A particle in a polyiamond of ten triangles

·· ·· ▲A ▼B ▲C
▼D ▲E ▼F ▲G ▼H
▲I ▼J ·· ·· ··

These equilateral triangles of side 1 are joined along their common edges. Bound the lowest eigenvalue λ₁ of the continuum −∇² with hard walls. Which corners limit the accuracy?

Bounds are rounded outwards (lower ones down, upper ones up), and the tabulated levels μ are rounded down. Gaps come from the printed bounds.

The area is 5√3/2, so Faber–Krahn gives λ₁ ≥ 4.195. Along the three lattice directions, chord lengths ℓ are at most (3, 3, 2) in E and F; (3, 2, 2) in A, B, G and H; (2, 2, 2) in C. Each chord costs at least π²/ℓ², |∇ψ|² is 2/3 of the three squared derivatives' sum, and no triangle, listed or not, has a smaller Σ1/ℓ² than the first, so λ₁ ≥ (2π²/3)(1/9 + 1/9 + 1/4) ≥ 3.107.

Crouzeix–Raviart functions are linear on each triangle and match only at edge midpoints. Their lowest level μ obeys μu = 16u − 4s, where s sums u over the other edges of an edge's two triangles. By Collatz–Wielandt, the largest s/u for any positive u on the 10 inner edges bounds μ from below:

edge | u | s | s/u ≤
AB | 23 | 51 + 13 = 64 | 2.783
AF | 51 | 23 + 68 + 51 = 142 | 2.785
BC | 13 | 23 + 13 = 36 | 2.770
CH | 13 | 13 + 23 = 36 | 2.770
DE | 41 | 68 + 46 = 114 | 2.781
EF | 68 | 51 + 41 + 46 + 51 = 189 | 2.780
EJ | 46 | 41 + 68 + 17 = 126 | 2.740
FG | 51 | 51 + 68 + 23 = 142 | 2.785
GH | 23 | 13 + 51 = 64 | 2.783
IJ | 17 | 46 | 2.706

So μ ≥ 16 − 4×142/51 = 248/51, from AF and FG. Liu's bound 1/λ₁ ≤ 1/μ + (0.1893h)² allows for what such functions miss on triangles of side h. With h = 1 it gives λ₁ ≥ 4.141. From above, take a continuous piecewise linear ψ with these values on the lattice with h = 1/2, where dots lie on the wall:

             ·   ·   ·
           ·  10   9   ·
 ·   ·   ·  12  16   9   ·
   ·   3   8  12  10   ·
     ·   3   ·   ·   ·
   ·   1   ·
 ·   ·   ·

With Σψ² = 989 and Σψψ′ = 1889 over neighbouring pairs, λ₁ ≤ 32(2967 − 1889)/(2967 + 1889) ≤ 7.104. On finer meshes, the same two methods give:

h | edges | μ | lower | upper | gap/upper | time
1/2 | 50 | 5.9303 | 5.631 | 7.099 | 21% | 10 ms
1/4 | 220 | 6.196 | 6.111 | 6.544 | 6.6% | 20 ms
1/8 | 920 | 6.279 | 6.257 | 6.384 | 2.0% | 30 ms
1/16 | 3760 | 6.306 | 6.300 | 6.339 | 0.62% | 0.2 s (also bounding λ₂ to λ₅)

The finest mesh also proves λ₂ ≥ ρ = 10.8. For a normalized trial state u of energy Λ < ρ and a field σ with div σ = −Λu, let η² = ∫|σ − ∇u|². Lehmann–Goerisch gives 1/λ₁ ≤ 1/Λ + ρη²/(Λ²(ρ − Λ)).

degree | triangles | η² | lower | upper Λ | gap/upper | time
2 | 40 | 0.060 | 6.22 | 6.37 | 2.4% | 10 ms
4 | 40 | 0.0072 | 6.306 | 6.324 | 0.28% | 20 ms
2 | 108, graded | 0.018 | 6.293 | 6.337 | 0.69% | 10 ms
4 | 176, graded | 4.6×10⁻⁵ | 6.31897 | 6.31909 | 0.0019% | 20 ms

At a corner of angle θ, ψ grows as r to the power 180°/θ. With degree 4 and no grading, the small triangles that touch singular corners hold these shares of η²:

corner shared by | angle | exponent | share
EFGJ | 240° | 3/4 | 45.7%
ADEF | 240° | 3/4 | 44.8%
DEIJ | 240° | 3/4 | 6.5%
GH | 120° | 3/2 | 0.8%
AB | 120° | 3/2 | 0.8%
CH | 120° | 3/2 | 0.6%
BC | 120° | 3/2 | 0.6%
IJ | 120° | 3/2 | <0.1%

The rest of the mesh holds 0.1% (rounding makes the sum 99.9%).